Li₃Be¹²⁺ as a triangle with a tail: a lower bound from the local energy, built term by term

An electron moves around these fixed nuclei, with positions (x, y, z) in bohr:
  1: charge 4 at (0.042, 0, 0)
  2: charge 3 at (−0.235, 0.16, 0)
  3: charge 3 at (−0.235, −0.16, 0)
  4: charge 3 at (0.369, 0, 0)
E is the ground-state energy. In atomic units, without the constant repulsion between the nuclei, H = −∇²/2 + V, where V is the sum over the nuclei of −(charge)/(distance from the nucleus). Write Δ for ∇².
A variational calculation with many Gaussians gives E ≈ −34.36 (computed). The task is to prove a lower bound without a basis set.

Terms that are alike share a coefficient, and are written as sums:
  Σ is over all the nuclei
  Σ_A is over nucleus 1
  Σ_B is over nuclei 2 and 3
  Σ_C is over nucleus 4
  Σ_K is over the pairs (1, 2) and (1, 3), 0.32 apart
  Σ_L is over the pair (2, 3), 0.32 apart
  Σ_M is over the pair (1, 4), 0.33 apart
  Σ_T is over the triple (1, 2, 3)
Inside a sum, a, b and d are the electron's distances from the first, second and third nucleus. So |∇a| = 1 and Δa = 2/a, and c = ∇a·∇b is the cosine of the angle between the directions to the two nuclei. Also r² = x² + y² + z².

The local energy of φ = exp(−S) is
  W = Hφ/φ = V + ΔS/2 − |∇S|²/2.
For any state ψ, integration by parts gives ⟨ψ|H − W|ψ⟩ = ∫|∇ψ − ψ∇φ/φ|²/2 ≥ 0, so E ≥ inf W (Barta's inequality). Here S must be finite inside the region. It may have cusps, but no kink across a surface, which would add a delta function to W. W is concave in the coefficients of S, so optimizing them is a convex problem with one constraint for each configuration, and only a few constraints are active. Adding a multiple of f to S changes W at the rate Δf/2 − ∇S·∇f. It can raise the best bound by at most its coefficient times the sum of these rates, weighted by the active constraints' Lagrange multipliers. Limits are for ε → 0⁺. Where W diverges, the constraint is that its leading coefficient is not negative, and the rates are those of that coefficient. The rates use the printed coefficients. Multipliers and optimized values are only computed. The multipliers add up to 1, apart from those where W diverges, and negligible ones are left out. “Proved” means that W ≥ the bound was verified for all configurations by interval arithmetic on boxes, with 1/r as a coordinate far away, and with each pole bounded through its coefficient. Proved bounds are rounded down, and the gaps and their percentages come from the bounds and E as printed.

Start with S = α Σ_A(a) + β Σ_B(a) + γ Σ_C(a), a product of orbitals on all the nuclei. W's poles at the nuclei must not be negative, so α ≥ 4, β ≥ 3 and γ ≥ 3. But far away all the ∇a are parallel, so |∇S|² tends to at least 169, and the best bound is only −169/2. S needs each cusp only near its own nucleus.

Each new term comes from a scan of simple ones, with additive constants sized from the variational calculation. Every candidate in turn is added, with all the coefficients roughly optimized, and one is picked by how close its bound comes to the computed E, with a penalty for a long formula. The other candidates shown are sampled afterwards, favouring those that gain, but leaving out any that beat it or nearly tie. Pairs of the candidates shown are tried too, though some may be skipped. A pair is kept only if it looks clearly better than those tried that include the term picked and have no tiny coefficient. The search also tries dropping a term that it added earlier, or changing any additive constant in it. These tries are reported only when they are adopted.

Round 1. About 290 candidates are tried for a term δf, including these:
  f = Σ_K((a − b)²), Δf = Σ_K(12 − 4a/b − 4b/a − 4c).
  f = (x³ − 3xy²)/(0.02 + r²)², Δf = −36x³/(0.02 + r²)³ + 108xy²/(0.02 + r²)³ + 24r²x³/(0.02 + r²)⁴ − 72r²xy²/(0.02 + r²)⁴.
  f = ln(Σ(1/(1 + a)⁴)), for which, with m for the sum, ∇m = Σ((−4/(1 + a)⁵)∇a), Δm = Σ(20/(1 + a)⁶ − 8/(a(1 + a)⁵)) and Δf = Δm/m − |∇m|²/m².
  f = ln(Σ(exp(−4a))), for which, with m for the sum, ∇m = Σ((−4 exp(−4a))∇a), Δm = Σ((16 − 8/a) exp(−4a)) and Δf = Δm/m − |∇m|²/m².
  f = Σ_T(abd/(a + b + d)³).
  f = ln(2 Σ_A(exp(−5a)) + Σ_B(exp(−5a)) + Σ_C(exp(−5a))).
  f = ln(Σ_A(exp(−4a)) + 0.5 Σ_B(exp(−4a)) + Σ_C(exp(−4a))).
With all the coefficients optimized again:
  f | best δ | bound
  Σ_K((a − b)²) | −1.8 | −44.8
  (x³ − 3xy²)/(0.02 + r²)² | no gain (meaning under about 1% of what is left to gain)
  ln(Σ(1/(1 + a)⁴)) | −1.5 | −37.3
  ln(Σ(exp(−4a))) | −1.1 | −36.1
  Σ_T(abd/(a + b + d)³) | 11 | −46.5
  ln(2 Σ_A(exp(−5a)) + Σ_B(exp(−5a)) + Σ_C(exp(−5a))) | −0.81 | −35.4
  ln(Σ_A(exp(−4a)) + 0.5 Σ_B(exp(−4a)) + Σ_C(exp(−4a))) | −1.3 | −35.9
Keep ln(2 Σ_A(exp(−5a)) + Σ_B(exp(−5a)) + Σ_C(exp(−5a))), so that S = α Σ_A(a) + β Σ_B(a) + γ Σ_C(a) + δ ln(2 Σ_A(exp(−5a)) + Σ_B(exp(−5a)) + Σ_C(exp(−5a))).
With δ = −0.81, γ = 0.6, β = 0.85 and α = 1, E ≥ −35.41 is proved, which leaves a gap of 1.1 to the computed E.
At the optimum, the active constraints are:
  (1) (−0.18, 0, 0.19), 0.25 from nuclei 2 and 3: multiplier 0.39
  (2) (−0.39, 0, 0), 0.22 from nuclei 2 and 3: multiplier 0.35
  (3) (0.13, 0, 0), 0.088 from nucleus 1: multiplier 0.26

Round 2. About 240 candidates are tried for a term ηf, including these:
  f = Σ_M((a − b)³), Δf = Σ_M(−6a²/b + 30a + 6b²/a − 30b − 12ac + 12bc).
  f = Σ_T(abd/(a + b + d)²).
  f = Σ_L(1/(0.2 + ab)), Δf = Σ_L(−2a/(b(0.2 + ab)²) − 2b/(a(0.2 + ab)²) − 2c/(0.2 + ab)² + 2a²/(0.2 + ab)³ + 2b²/(0.2 + ab)³ + 4abc/(0.2 + ab)³).
  f = Σ_B(√(0.2 + a²)), Δf = Σ_B(3/√(0.2 + a²) − a²/((0.2 + a²)√(0.2 + a²))).
With all the coefficients optimized again:
  f | rates at (1), (2), (3) | weighted sum | best η | bound
  Σ_M((a − b)³) | 0.0039, 0.32, −2.0 | −0.41 | −0.24 | −35.30
  Σ_T(abd/(a + b + d)²) | −0.28, −0.25, 0.81 | 0.014 | no gain
  Σ_L(1/(0.2 + ab)) | 0.24, 4.2, 17 | 6.0 | 0.054 | −35.15
  Σ_B(√(0.2 + a²)) | 2.2, 1.9, −1.4 | 1.2 | 0.42 | −34.92
Keep Σ_B(√(0.2 + a²)), so that S = α Σ_A(a) + β Σ_B(a) + γ Σ_C(a) + δ ln(2 Σ_A(exp(−5a)) + Σ_B(exp(−5a)) + Σ_C(exp(−5a))) + η Σ_B(√(0.2 + a²)).
With η = 0.4, δ = −0.818, γ = 0.7, β = 0.63 and α = 0.88, E ≥ −34.94 is proved, which leaves a gap of 0.58.
At the optimum, the active constraints are:
  (1) (−0.19, 0, 0.14), 0.22 from nuclei 2 and 3: multiplier 0.54
  (2) (0.58, 0, 0), 0.21 from nucleus 4: multiplier 0.18
  (3) (0.12, 0, 0), 0.078 from nucleus 1: multiplier 0.16
  (4) (0.11, 0.22, 0), 0.23 from nucleus 1: multiplier 0.06
  (5) (−0.33, 0, 0), 0.19 from nuclei 2 and 3: multiplier 0.06

Round 3. About 230 candidates are tried for a term ζf, including these:
  f = ln(Σ_A(exp(−8a)) + 0.2 Σ_B(exp(−8a)) + Σ_C(exp(−8a))).
  f = Σ_M(a/(a + b)), Δf = Σ_M(2/(a(a + b)) − 2(2 + c)/(a + b)² − 2a/(b(a + b)²) + 4a(1 + c)/(a + b)³).
  f = ln(Σ_A(exp(−4a)) + 30 Σ_B(exp(−4a)) + Σ_C(exp(−4a))).
  f = Σ_K(ln(a² + b²)), Δf = Σ_K(12/(a² + b²) − 4a²/(a² + b²)² − 4b²/(a² + b²)² − 8abc/(a² + b²)²).
With all the coefficients optimized again:
  f | rates at (1), (2), (3), (4), (5) | weighted sum | best ζ | bound
  ln(Σ_A(exp(−8a)) + 0.2 Σ_B(exp(−8a)) + Σ_C(exp(−8a))) | 10, 24, −44, 15, 10 | 4.2 | 0.040 | −34.84
  Σ_M(a/(a + b)) | −0.70, 2.1, 13, −3.1, −0.80 | 1.8 | 0.13 | −34.79
  ln(Σ_A(exp(−4a)) + 30 Σ_B(exp(−4a)) + Σ_C(exp(−4a))) | −5.3, 23, 5.4, 6.5, −5.0 | 2.2 | 0.025 | −34.88
  Σ_K(ln(a² + b²)) | 10, −37, −8.9, −27, −18 | −5.4 | −0.0067 | −34.91
Keep Σ_M(a/(a + b)), so that S = α Σ_A(a) + β Σ_B(a) + γ Σ_C(a) + δ ln(2 Σ_A(exp(−5a)) + Σ_B(exp(−5a)) + Σ_C(exp(−5a))) + η Σ_B(√(0.2 + a²)) + ζ Σ_M(a/(a + b)).
With ζ = 0.13, η = 0.51, δ = −0.79, γ = 0.96, β = 0.647 and α = 0.61, E ≥ −34.81 is proved, which leaves a gap of 0.45.
At the optimum, the active constraints are:
  (1) (0.085, 0.001, 0.119), 0.13 from nucleus 1: multiplier 0.43
  (2) (−0.15, 0, 0.13), 0.22 from nuclei 2 and 3: multiplier 0.27
  (3) (0.65, 0, 0), 0.28 from nucleus 4: multiplier 0.15
  (4) (−0.34, 0, 0), 0.19 from nuclei 2 and 3: multiplier 0.11
  (5) (−0.28, 0.2, 0), 0.060 from nucleus 2: multiplier 0.04

Round 4. About 220 candidates are tried for a term κf, including these:
  f = x²/(0.2 + r²), Δf = 2/(0.2 + r²) − 14x²/(0.2 + r²)² + 8r²x²/(0.2 + r²)³.
  f = Σ_K(ln(0.02 + (a − b)²)), Δf = Σ_K(4(a − b)/(a(0.02 + (a − b)²)) − 4(a − b)/(b(0.02 + (a − b)²)) + 4(1 − c)/(0.02 + (a − b)²) + 8(a − b)²(c − 1)/(0.02 + (a − b)²)²).
  f = ln(Σ_A(exp(−8a)) + Σ_B(exp(−8a)) + 2 Σ_C(exp(−8a))).
  f = ln(Σ_A(exp(−5a)) + Σ_B(exp(−5a)) + 2 Σ_C(exp(−5a))).
  f = Σ_L((a − b)⁴), Δf = Σ_L(8(a − b)³/a − 8(a − b)³/b + 24(1 − c)(a − b)²).
  f = Σ_A(ln(0.1 + a)), Δf = Σ_A(2/(a(0.1 + a)) − 1/(0.1 + a)²).
  f = Σ_M(b/(0.2 + a)), Δf = Σ_M(2/(b(0.2 + a)) − 2b/(a(0.2 + a)²) − 2c/(0.2 + a)² + 2b/(0.2 + a)³).
With all the coefficients optimized again:
  f | rates at (1), (2), (3), (4), (5) | weighted sum | best κ | bound
  x²/(0.2 + r²) | 2.1, 0.036, −8.2, −10, −6.1 | −1.7 | −0.014 | −34.78
  Σ_K(ln(0.02 + (a − b)²)) | −52, 190, −4.9, −77, −39 | 18 | no gain
  ln(Σ_A(exp(−8a)) + Σ_B(exp(−8a)) + 2 Σ_C(exp(−8a))) | −3.0, 5.5, 33, 6.2, −61 | 3.4 | 0.056 | −34.67
  ln(Σ_A(exp(−5a)) + Σ_B(exp(−5a)) + 2 Σ_C(exp(−5a))) | −2.9, −0.40, 22, 1.2, −26 | 1.0 | 0.14 | −34.70
  Σ_L((a − b)⁴) | 0.0000031, 0, 0, 0, −1.1 | −0.044 | −0.32 | −34.78
  Σ_A(ln(0.1 + a)) | 2.5, −2.5, −9.5, −7.6, −10 | −2.3 | −0.035 | −34.73
  Σ_M(b/(0.2 + a)) | 11, −2.2, −3.5, −0.45, 0.78 | 3.6 | 0.018 | −34.75
Keep ln(Σ_A(exp(−8a)) + Σ_B(exp(−8a)) + 2 Σ_C(exp(−8a))), so that S = α Σ_A(a) + β Σ_B(a) + γ Σ_C(a) + δ ln(2 Σ_A(exp(−5a)) + Σ_B(exp(−5a)) + Σ_C(exp(−5a))) + η Σ_B(√(0.2 + a²)) + ζ Σ_M(a/(a + b)) + κ ln(Σ_A(exp(−8a)) + Σ_B(exp(−8a)) + 2 Σ_C(exp(−8a))).
With κ = 0.06, ζ = 0.13, η = 0.48, δ = −0.933, γ = 0.94, β = 0.65 and α = 0.42, E ≥ −34.68 is proved, which leaves a gap of 0.32.
At the optimum, the active constraints are:
  (1) (−0.133, 0.156, 0.121), 0.16 from nucleus 2: multiplier 0.52
  (2) (0.073, 0, 0.113), 0.12 from nucleus 1: multiplier 0.3
  (3) (0.64, 0, 0), 0.27 from nucleus 4: multiplier 0.13
  (4) (−0.286, 0.218, 0), 0.077 from nucleus 2: multiplier 0.05

Round 5. About 220 candidates are tried for a term νf, including these:
  f = Σ_M(ln(a + b)), Δf = Σ_M(2/(a(a + b)) + 2/(b(a + b)) − 2(1 + c)/(a + b)²).
  f = Σ_M(ab/(0.1 + a + b)), Δf = Σ_M(2a/(b(0.1 + a + b)) + 2b/(a(0.1 + a + b)) + 2c/(0.1 + a + b) − 2a(2 + c)/(0.1 + a + b)² − 2b(2 + c)/(0.1 + a + b)² + 4ab(1 + c)/(0.1 + a + b)³).
  f = Σ_K((a − b)²/(a + b)²), Δf = Σ_K(4(a − b)/(a(a + b)²) − 4(a − b)/(b(a + b)²) + 4(1 − c)/(a + b)² − 4(a − b)²/(a(a + b)³) − 4(a − b)²/(b(a + b)³) + 12(1 + c)(a − b)²/(a + b)⁴).
  f = ln(0.2 + r²), Δf = 6/(0.2 + r²) − 4r²/(0.2 + r²)².
With all the coefficients optimized again:
  f | rates at (1), (2), (3), (4) | weighted sum | best ν | bound
  Σ_M(ln(a + b)) | −3.9, 9.9, −14, −9.6 | −1.4 | −0.015 | −34.65
  Σ_M(ab/(0.1 + a + b)) | −0.30, 0.95, −2.5, −2.3 | −0.31 | −0.22 | −34.62
  Σ_K((a − b)²/(a + b)²) | 11, 5.8, 1.5, −7.6 | 7.3 | 0.0047 | −34.65
  ln(0.2 + r²) | 2.0, 6.8, −13, −7.9 | 1.0 | 0.097 | −34.58
Keep ln(0.2 + r²), so that S = α Σ_A(a) + β Σ_B(a) + γ Σ_C(a) + δ ln(2 Σ_A(exp(−5a)) + Σ_B(exp(−5a)) + Σ_C(exp(−5a))) + η Σ_B(√(0.2 + a²)) + ζ Σ_M(a/(a + b)) + κ ln(Σ_A(exp(−8a)) + Σ_B(exp(−8a)) + 2 Σ_C(exp(−8a))) + ν ln(0.2 + r²).
With ν = 0.1, κ = 0.04, ζ = 0.2, η = 0.54, δ = −0.904, γ = 0.982, β = 0.586 and α = 0.204, E ≥ −34.59 is proved, which leaves a gap of 0.23.

So far, S = 0.204 Σ_A(a) + 0.586 Σ_B(a) + 0.982 Σ_C(a) − 0.904 ln(2 Σ_A(exp(−5a)) + Σ_B(exp(−5a)) + Σ_C(exp(−5a))) + 0.54 Σ_B(√(0.2 + a²)) + 0.2 Σ_M(a/(a + b)) + 0.04 ln(Σ_A(exp(−8a)) + Σ_B(exp(−8a)) + 2 Σ_C(exp(−8a))) + 0.1 ln(0.2 + r²)
gives E ≥ −34.59. The gap is 0.67% of the binding energy, −E.

The search went further. Those steps are left out, as each gained little or was not proved, but they did lead to a better bound. The best one proved is E ≥ −34.58, which leaves a gap of 0.22, and comes from
  S = 0.27 Σ_A(a) + 0.573 Σ_B(a) + 0.99 Σ_C(a) − 0.907 ln(2 Σ_A(exp(−5a)) + Σ_B(exp(−5a)) + Σ_C(exp(−5a))) + 0.55 Σ_B(√(0.2 + a²)) + 0.2 Σ_M(a/(a + b)) + 0.04 ln(Σ_A(exp(−8a)) + Σ_B(exp(−8a)) + 2 Σ_C(exp(−8a))) + 0.09 ln(0.2 + r²) + 0.009 Σ_M(1/(0.2 + ab)).